Choosing moments to bound the energy of a C₁₄H₁₄ dianion with one hexagon in the Hubbard model

The neutral parent is C₁₄H₁₄, with the SMILES C=CC(C=C)=C(C=C)c1ccccc1. Its 14 carbons, numbered in that order, have one π orbital each, and the 14 bonds are 1–2–3–4–5, 6–7–8, 9–10–11–12–13–14, 3–6, 6–9 and 9–14. The Hamiltonian is H = −t Σ hᵢⱼ + U Σ nᵢ↑nᵢ↓, where hᵢⱼ = Σσ (c†ᵢσ cⱼσ + h.c.) hops along a bond. Here t = 1 and U = 4, so energies are in units of t.

E₀ is the lowest energy of this finite lattice model with 16 π electrons. Which of 11 families of constraints raise a lower bound on it most?

Bounds are rounded outwards (lower ones down, upper ones up). Unless stated otherwise, gaps and percentages come from the printed numbers.

The Hückel levels are ±2.301, ±1.898, ±1.414, ±1 (three times) and ±0.324, so 16 free electrons close a shell below a gap of 0.676, at a total of −17.23. With the interaction, the best determinant found, which breaks spin symmetry with |n↑ − n↓| up to 0.84, gives E₀ ≤ −0.130, and a matrix-product state of bond dimension 200 gives E₀ ≤ −2.239. Their difference, 2.109, serves as the correlation energy.

A ground state makes the matrix ⟨A†B⟩ positive semidefinite for A, B in any list of operators, and has ⟨A†(Σnᵢ − 16)⟩ = 0, so the least ⟨H⟩ under these conditions is a lower bound. The first list has 1, cᵢσ, nᵢ, nᵢ↑nᵢ↓, cᵢ↑cᵢ↓, the spins Sᵢ and their adjoints. Averaging over spin rotations and the four permutations of the atoms that preserve H leaves 373 unknown moments, and the bound is −9.226. No state has the optimal moments found. They make atom 11 empty, single and double with probabilities p₀ = 0.000, p₁ = 0.997 and p₂ = 0.003, for which Cauchy–Schwarz limits √(⟨h₁₀,₁₁⟩² + ⟨h₁₁,₁₂⟩²) to √(8p₁)(√p₀ + √p₂) = 0.15, yet they have √(1.391² + 1.282²) = 1.89.

At atom 3 the equations of motion are
  [c₃↑, H] = −c₂↑ − c₄↑ − c₆↑ + 4n₃↓c₃↑,
  [n₃↓c₃↑, H] = 4n₃↓c₃↑ − (n₃↓c₂↑ − S⁻₃c₂↓ + c†₂↓c₃↑c₃↓) − (n₃↓c₄↑ − S⁻₃c₄↓ + c†₄↓c₃↑c₃↓) − (n₃↓c₆↑ − S⁻₃c₆↓ + c†₆↓c₃↑c₃↓).
They suggest some of these 11 candidates, each taken together with adjoints, spin-rotated images and i ↔ j:
- Hubbard operators: nᵢ↓cᵢ↑ on the 14 atoms
- singlet pairs: cᵢ↑cⱼ↓ − cᵢ↓cⱼ↑ on the 14 bonds
- triplet pairs: cᵢ↑cⱼ↑ on the 14 bonds
- spin-dressed electrons: Sᶻᵢcⱼ↑ + S⁻ᵢcⱼ↓ on the 14 bonds
- charge-dressed electrons: nᵢcⱼ↑ on the 14 bonds
- pair-dressed holes: c†ⱼ↓cᵢ↑cᵢ↓ on the 14 bonds
- spin-3/2 operators: S⁺ᵢcⱼ↓ on the 14 bonds
- spin twists: Sᵢ×Sⱼ on the 14 bonds
- distant spin dressings: Sᶻᵢcₖ↑ + S⁻ᵢcₖ↓ on the 17 pairs i, k two bonds apart
- distant pair dressings: c†ₖ↓cᵢ↑cᵢ↓ on the 17 pairs i, k two bonds apart
- three-site density matrices: ρ ⪰ 0 on the 17 connected triples

Each round tries every candidate left. The table gives the share of the remaining gap that it closes, and the best is kept. A row ends when its family is kept, and too large means over 3500 moments. Nothing tried in round 6 reaches 2%, so we stop there. Figures for sets whose bounds aren't printed use unrounded values.

candidate | round 1 | round 2 | round 3 | round 4 | round 5 | round 6
Hubbard operators | 78%
singlet pairs | 33% | 0.1% | 0% | 0.2% | 0% | too large
triplet pairs | 0% | 0% | 0% | 0% | 0% | 0%
spin-dressed electrons | 0% | 58%
charge-dressed electrons | 39% | 25% | 12% | 9% | 10% | too large
pair-dressed holes | 47% | 8% | 4% | 11% | 13%
spin-3/2 operators | 0% | 0% | 1% | <0.1% | <0.1% | too large
spin twists | 0% | 0% | 0% | <0.1% | 0.1% | 0.1%
distant spin dressings | 0% | 25% | 19% | 15%
distant pair dressings | 1% | 5% | 6% | 6% | too large | too large
three-site density matrices | 77% | 52% | 33%

round | added | moments | largest block | seconds for the kept set | E₀ ≥ | gap/correlation energy
1 | Hubbard operators | 522 | 20 | 0.1 | −3.808 | 74%
2 | spin-dressed electrons | 1016 | 38 | 0.5 | −2.903 | 31%
3 | three-site density matrices | 1634 | 38 | 1.6 | −2.681 | 21%
4 | distant spin dressings | 2534 | 59 | 4.7 | −2.614 | 18%
5 | pair-dressed holes | 3443 | 77 | 9.7 | −2.564 | 15%

The spin-dressed electrons work together with the Hubbard operators: they raise the bound by under 0.001 in round 1, but by 0.905 in round 2. Once the Hubbard operators are in, the gain from three-site density matrices falls from 5.369 to 0.809. Leaving one family out of the final set multiplies its gap by 1.92 (Hubbard operators), 1.69 (spin-dressed electrons), 1.54 (three-site density matrices), 1.21 (distant spin dressings) and 1.15 (pair-dressed holes).

Here are some uncertified moments of the optima found, beside the symmetry-averaged trial state's. Spin correlations are left out where the energy needn't fix them yet.

moment | round 1 | round 2 | round 5 | trial state
⟨n₁⟩ | 1.115 | 1.114 | 1.124 | 1.159
⟨n₂⟩ | 1.164 | 1.133 | 1.132 | 1.147
⟨n₃⟩ | 1.167 | 1.222 | 1.236 | 1.278
⟨n₆⟩ | 1.165 | 1.215 | 1.214 | 1.217
⟨n₇⟩ | 1.180 | 1.129 | 1.111 | 1.100
⟨n₈⟩ | 1.116 | 1.112 | 1.105 | 1.099
⟨n₉⟩ | 1.151 | 1.159 | 1.160 | 1.157
⟨n₁↑n₁↓⟩ | 0.149 | 0.158 | 0.168 | 0.201
⟨n₂↑n₂↓⟩ | 0.221 | 0.205 | 0.208 | 0.224
⟨n₃↑n₃↓⟩ | 0.216 | 0.285 | 0.304 | 0.340
⟨n₆↑n₆↓⟩ | 0.214 | 0.276 | 0.282 | 0.290
⟨n₇↑n₇↓⟩ | 0.233 | 0.201 | 0.190 | 0.182
⟨n₈↑n₈↓⟩ | 0.147 | 0.156 | 0.152 | 0.150
⟨n₉↑n₉↓⟩ | 0.216 | 0.231 | 0.238 | 0.247
⟨h₁₂⟩ | 1.304 | 1.242 | 1.236 | 1.272
⟨h₂₃⟩ | 0.904 | 0.954 | 0.925 | 0.920
⟨h₃₆⟩ | 0.852 | 0.787 | 0.842 | 0.749
⟨h₆₇⟩ | 0.923 | 0.967 | 0.898 | 0.847
⟨h₆₉⟩ | 0.836 | 0.888 | 0.917 | 1.014
⟨h₇₈⟩ | 1.289 | 1.236 | 1.239 | 1.281
⟨h₉,₁₀⟩ | 0.963 | 0.907 | 0.898 | 0.823
⟨S₁·S₂⟩ | – | −0.411 | −0.409 | −0.406
⟨S₂·S₃⟩ | – | −0.170 | −0.151 | −0.135
⟨S₃·S₆⟩ | – | −0.099 | −0.104 | −0.087
⟨S₆·S₇⟩ | – | −0.192 | −0.159 | −0.138
⟨S₆·S₉⟩ | – | −0.176 | −0.166 | −0.199
⟨S₇·S₈⟩ | – | −0.414 | −0.430 | −0.456

With the multipliers checked in interval arithmetic, the families kept give −2.564 ≤ E₀ ≤ −2.239. For other values of U, here is the bracket with the first list and Hubbard operators, and the share of it that one more family closes.

U | 1 | 2 | 8 | 16
E₀ ≤ | −12.834 | −8.907 | 8.300 | 25.977
E₀ ≥ | −13.076 | −9.643 | 6.001 | 23.321
singlet pairs | 0% | 0% | 0% | 0%
triplet pairs | 0% | 0% | 0% | 0%
spin-dressed electrons | 67% | 64% | 56% | 57%
charge-dressed electrons | 39% | 30% | 28% | 38%
pair-dressed holes | 10% | 9% | 5% | 2%
spin-3/2 operators | 0% | 0% | 0% | 0%
spin twists | 0% | 0% | 0% | 0%
distant spin dressings | 28% | 24% | 27% | 26%
distant pair dressings | 9% | 7% | 4% | 2%
three-site density matrices | 40% | 48% | 61% | 72%